The first gap of the optical superlattice 6 cos 2x + 12 cos 4x − 6 cos 8x

An atom on the infinite line has H = −d²/dx² + V with V = 6 cos 2x + 12 cos 4x − 6 cos 8x, of period π, in recoil units. Bound the gap between bands 1 and 2.

Bounds are rounded outwards (lower ones down, upper ones up). Percentages, and bounds on the gap for this V, come from the printed numbers.

V is even, so by Floquet theory gap n lies between the levels aₙ and bₙ that grow out of cos nx and sin nx. Here they are a₁ and b₁, of antiperiod π. Subdividing the period proves V ≥ v = −18.2, against −24 from the amplitudes alone.

a₁ is the lowest level among cos x, cos 3x, cos 5x, …, where
V cos x = 3 cos x + 9 cos 3x + 6 cos 5x − 3 cos 7x − 3 cos 9x
V cos 3x = 9 cos x + 6 cos 7x − 3 cos 11x
V cos 5x = 6 cos x + 3 cos 7x + 6 cos 9x − 3 cos 13x
V cos 7x = −3 cos x + 6 cos 3x + 3 cos 5x + 3 cos 9x + 6 cos 11x − 3 cos 15x
V cos 9x = −3 cos x + 6 cos 5x + 3 cos 7x + 3 cos 11x + 6 cos 13x − 3 cos 17x
Twice the mean of f(H − E)g, for f and g up to cos 9x, is the matrix

  [4 − E, 9, 6, −3, −3]
  [9, 9 − E, 0, 6, 0]
  [6, 0, 25 − E, 3, 6]
  [−3, 6, 3, 49 − E, 3]
  [−3, 0, 6, 3, 81 − E]

At E = −4.527 its pivots in Gaussian elimination (exact in sign) are 8.53, 4.03, 15.3, 6.78 and −0.0348. As one is negative, min–max gives a₁ < −4.527. On the omitted waves H − E ≥ q² + v − E, where q ≥ 11 is the wave number. So the Schur complement is at least the matrix minus Σ uuᵀ/(q² + v − E), with u each wave's column of couplings. For the lower bound take E = −4.592:

omitted | u | denominator
cos 11x | (0, −3, 0, 6, 3) | 121 − 18.2 + 4.592 = 107.392
cos 13x | (0, 0, −3, 0, 6) | 169 − 18.2 + 4.592 = 155.392
cos 15x | (0, 0, 0, −3, 0) | 225 − 18.2 + 4.592 = 211.392
cos 17x | (0, 0, 0, 0, −3) | 289 − 18.2 + 4.592 = 275.392

The entries that change are
(2, 2): 13.592 − 9/107.392 ≈ 13.508195
(2, 4): 6 + 18/107.392 ≈ 6.167610
(2, 5): 0 + 9/107.392 ≈ 0.083805
(3, 3): 29.592 − 9/155.392 ≈ 29.534082
(3, 5): 6 + 18/155.392 ≈ 6.115836
(4, 4): 53.592 − 36/107.392 − 9/211.392 ≈ 53.214205
(4, 5): 3 − 18/107.392 ≈ 2.832390
(5, 5): 85.592 − 9/107.392 − 36/155.392 − 9/275.392 ≈ 85.243842

The pivots become 8.59, 4.08, 15.7, 6.82 and 0.0384. As none is negative, a₁ ≥ −4.592.

b₁ is the lowest level among sin x, sin 3x, sin 5x, …, where
V sin x = −3 sin x − 3 sin 3x + 6 sin 5x + 3 sin 7x − 3 sin 9x
V sin 3x = −3 sin x + 6 sin 5x + 6 sin 7x − 3 sin 11x
V sin 5x = 6 sin x + 6 sin 3x + 3 sin 7x + 6 sin 9x − 3 sin 13x
V sin 7x = 3 sin x + 6 sin 3x + 3 sin 5x + 3 sin 9x + 6 sin 11x − 3 sin 15x
V sin 9x = −3 sin x + 6 sin 5x + 3 sin 7x + 3 sin 11x + 6 sin 13x − 3 sin 17x
Up to sin 9x the matrix is

  [−2 − E, −3, 6, 3, −3]
  [−3, 9 − E, 6, 6, 0]
  [6, 6, 25 − E, 3, 6]
  [3, 6, 3, 49 − E, 3]
  [−3, 0, 6, 3, 81 − E]

At E = −5.157 its pivots are 3.16, 11.3, 6.64, 23.2 and −0.291. As one is negative, b₁ < −5.157. For the lower bound take E = −5.181:

omitted | u | denominator
sin 11x | (0, −3, 0, 6, 3) | 121 − 18.2 + 5.181 = 107.981
sin 13x | (0, 0, −3, 0, 6) | 169 − 18.2 + 5.181 = 155.981
sin 15x | (0, 0, 0, −3, 0) | 225 − 18.2 + 5.181 = 211.981
sin 17x | (0, 0, 0, 0, −3) | 289 − 18.2 + 5.181 = 275.981

The entries that change are
(2, 2): 14.181 − 9/107.981 ≈ 14.097652
(2, 4): 6 + 18/107.981 ≈ 6.166696
(2, 5): 0 + 9/107.981 ≈ 0.083348
(3, 3): 30.181 − 9/155.981 ≈ 30.123301
(3, 5): 6 + 18/155.981 ≈ 6.115399
(4, 4): 54.181 − 36/107.981 − 9/211.981 ≈ 53.805151
(4, 5): 3 − 18/107.981 ≈ 2.833304
(5, 5): 86.181 − 9/107.981 − 36/155.981 − 9/275.981 ≈ 85.834244

The pivots become 3.18, 11.3, 6.74, 22.6 and 0.0611. As none is negative, b₁ ≥ −5.181.

So 0.565 ≤ a₁ − b₁ ≤ 0.654. With other numbers of waves in each sector:

waves | b₁ | a₁ | uncertainty/gap | time
1 | [−10.7, −1.9] | [−15, 5] | 4835% | 2 ms
2 | [−7.6, −2.7] | [−5.8, −2.8] | 1326% | 2 ms
3 | [−5.35, −4.64] | [−5.1, −3.6] | 371% | 2 ms
4 | [−5.25, −4.93] | [−4.62, −4.41] | 89% | 2 ms
5 | [−5.181, −5.157] | [−4.592, −4.527] | 15% | 2 ms
6 | [−5.1792, −5.1710] | [−4.5831, −4.5787] | 2.1% | 2 ms
7 | [−5.17836, −5.17786] | [−4.5828, −4.5815] | 0.30% | 2 ms
8 | [−5.17834, −5.17819] | [−4.582674, −4.582596] | 0.038% | 3 ms
9 | [−5.1783266, −5.1783213] | [−4.582671, −4.582653] | 0.0039% | 3 ms
10 | [−5.1783264, −5.1783250] | [−4.58266940, −4.58266879] | 0.00034% | 2 ms

The gap therefore lies in [0.59565560, 0.59565761]. Against a₁ ≈ −4.58267, the upper bound from five waves, −4.52704, is 0.05563 too high and the lower one, −4.59195, is 0.00928 too low. Using the smallest denominator throughout would leave it 0.01161 too low. Aronszajn's projection of V − v on the same waves leaves it 0.00509 too low.

A band's Wannier function is centred on x = 0 if its two edges have the same parity, and on π/2 otherwise (Kohn, Zak). Certified with up to 24 waves, and rounded outwards:

band | bottom | top | centre
1 | a₀ ≥ −5.29 | b₁ ≤ −5.17 | π/2
2 | a₁ ≥ −4.59 | b₂ ≤ −4.44 | π/2
3 | a₂ ≥ 7.87 | b₃ ≤ 8.42 | π/2

Changing one amplitude:

amplitude of cos 8x | a₁ − b₁
6 | [1.06, 1.07]
0 | [0.823, 0.824]
−3 | [0.705, 0.706]
−6 | [0.595, 0.596]
−12 | [0.411, 0.412]
−18 | [0.275, 0.276]